Consistent marginals for the spin-½ Heisenberg two-leg ladder

Each cell n ∈ ℤ has spins aₙ and bₙ of length ½ (ħ = 1), and

H = Σₙ [aₙ·aₙ₊₁ + bₙ·bₙ₊₁ + 0.5 aₙ·bₙ].

Bound the ground-state energy per cell, e, by requiring a cluster's density matrix to look translation invariant.

Gaps and percentages come from the printed, rounded numbers, unless stated otherwise.

On the consecutive sites b₁, a₂, b₂, a₃, b₃, a₄ (written b₁…a₄), sharing each term equally among its copies gives

K = (1/2) (a₂·a₃ + a₃·a₄ + b₁·b₂ + b₂·b₃) + (1/4) (a₂·b₂ + a₃·b₃),

whose translates add up to H. The sectors of K begin at −0.943 for total spin 0 (5 multiplets), −1.0695 for 1 (9), −0.331 for 2 (5) and 0.625 for 3 (1). So e ≥ −1.0695 (bounds are verified and rounded outwards). Averaged over translations, the true state has the same reduced density matrix (marginal) on b₁…a₃ and b₂…a₄, and minimizing ⟨K⟩ under that condition raises the bound to −1.0561. To see what matters, each row below requires one more operator to have the same mean on all its copies in the cluster. Each was picked for its gain and simplicity, from up to 13 tried at that step.

operator | copies' means in the previous optimal density matrix | e ≥ | part of the full gain so far | lost if only this row is dropped (from unrounded values)
bₙ·aₙ₊₁ | 0.190, 0.139, 0.190 | −1.0566 | 96% | 97%
aₙ·aₙ₊₁ | −0.490, −0.453 | −1.0563 | 99% | 2%
bₙ·bₙ₊₁ | −0.453, −0.489 | −1.0561 | 100% | 2%

The multipliers of these conditions add terms that cancel between translates. Rounded, they give the certificate

K′ = 0.48 a₂·a₃ + 0.52 a₃·a₄ + 0.52 b₁·b₂ + 0.48 b₂·b₃ + 0.25 a₂·b₂ + 0.25 a₃·b₃ + 0.16 b₁·a₂ − 0.32 b₂·a₃ + 0.16 b₃·a₄.

The sectors of K′ begin at −1.048 for total spin 0, −1.056801 for 1, −0.330 for 2 and 0.625 for 3. So e ≥ −1.05681. The last row's −1.0561 uses the multipliers before rounding, in a separate certificate.

Matrix-product states of bond dimension χ give e ≤ −0.790 (χ = 2), −0.943 (χ = 4), −0.963 (χ = 8) and −0.968 (χ = 16 to 32). The best product state found has −0.625, so the correlation energy is about 0.343. The table's three lower bounds impose no condition, equal means for the terms of H, and equal marginals. The gap from the third to −0.968 is given relative to the correlation energy.

best cluster tried of each length | states | no condition | terms of H | marginals | gap | time
a₁…a₃ | 32 | −1.282 | −1.281 | −1.278 | 90% | 0.04 s
b₁…a₄ | 64 | −1.0695 | −1.0691 | −1.0561 | 26% | 0.04 s
a₁…a₄ | 128 | −1.097 | −1.056 | −1.051 | 24% | 0.07 s
a₁…b₄ | 256 | −1.127 | −1.051 | −1.051 | 24% | 0.1 s
a₁…a₅ | 512 | −1.073 | −1.025 | −1.014 | 13% | 0.2 s
b₁…a₆ | 1024 | −1.032 | −1.004 | −0.997 | 8.5% | 0.5 s
a₁…a₆ | 2048 | −1.044 | −1.000 | −0.997 | 8.5% | 5 s

Hence −0.997 ≤ e ≤ −0.968. The lower bound comes from the marginals on b₁…a₆, by a separate certificate that is not printed. On a₁…a₆, operators outside H close 9% of the gap left at −1.000.

uncertified mean | optimum on 6 spins | on 11 | trial state
aₙ·aₙ₊₁ | −0.472 | −0.437 | −0.414
bₙ·bₙ₊₁ | −0.472 | −0.437 | −0.414
aₙ·bₙ | −0.224 | −0.246 | −0.284
bₙ·aₙ₊₁ | 0.154 | 0.175 | 0.187

The optimum has entropy 1.86 bits on b₁…a₄ but 2.26 on b₁…a₃, a drop that no translation-invariant state can have. On a₁…a₆ the drop is 1.1 bits.

With coefficient g on O = aₙ·bₙ, equal marginals within a₁…a₅ and freshly optimized trial states with χ ≤ 16 give:

g | e ≥ | e ≤ | product state | gap | ⟨O⟩ at the optimum | in the trial state
0.25 | −0.979 | −0.909 | −0.562 | 20% | −0.090 | −0.181
0.5 | −1.014 | −0.968 | −0.625 | 13% | −0.204 | −0.286
0.75 | −1.083 | −1.051 | −0.688 | 8.8% | −0.340 | −0.377
1 | −1.179 | −1.156 | −0.750 | 5.7% | −0.427 | −0.456
1.5 | −1.426 | −1.414 | −0.875 | 2.2% | −0.553 | −0.571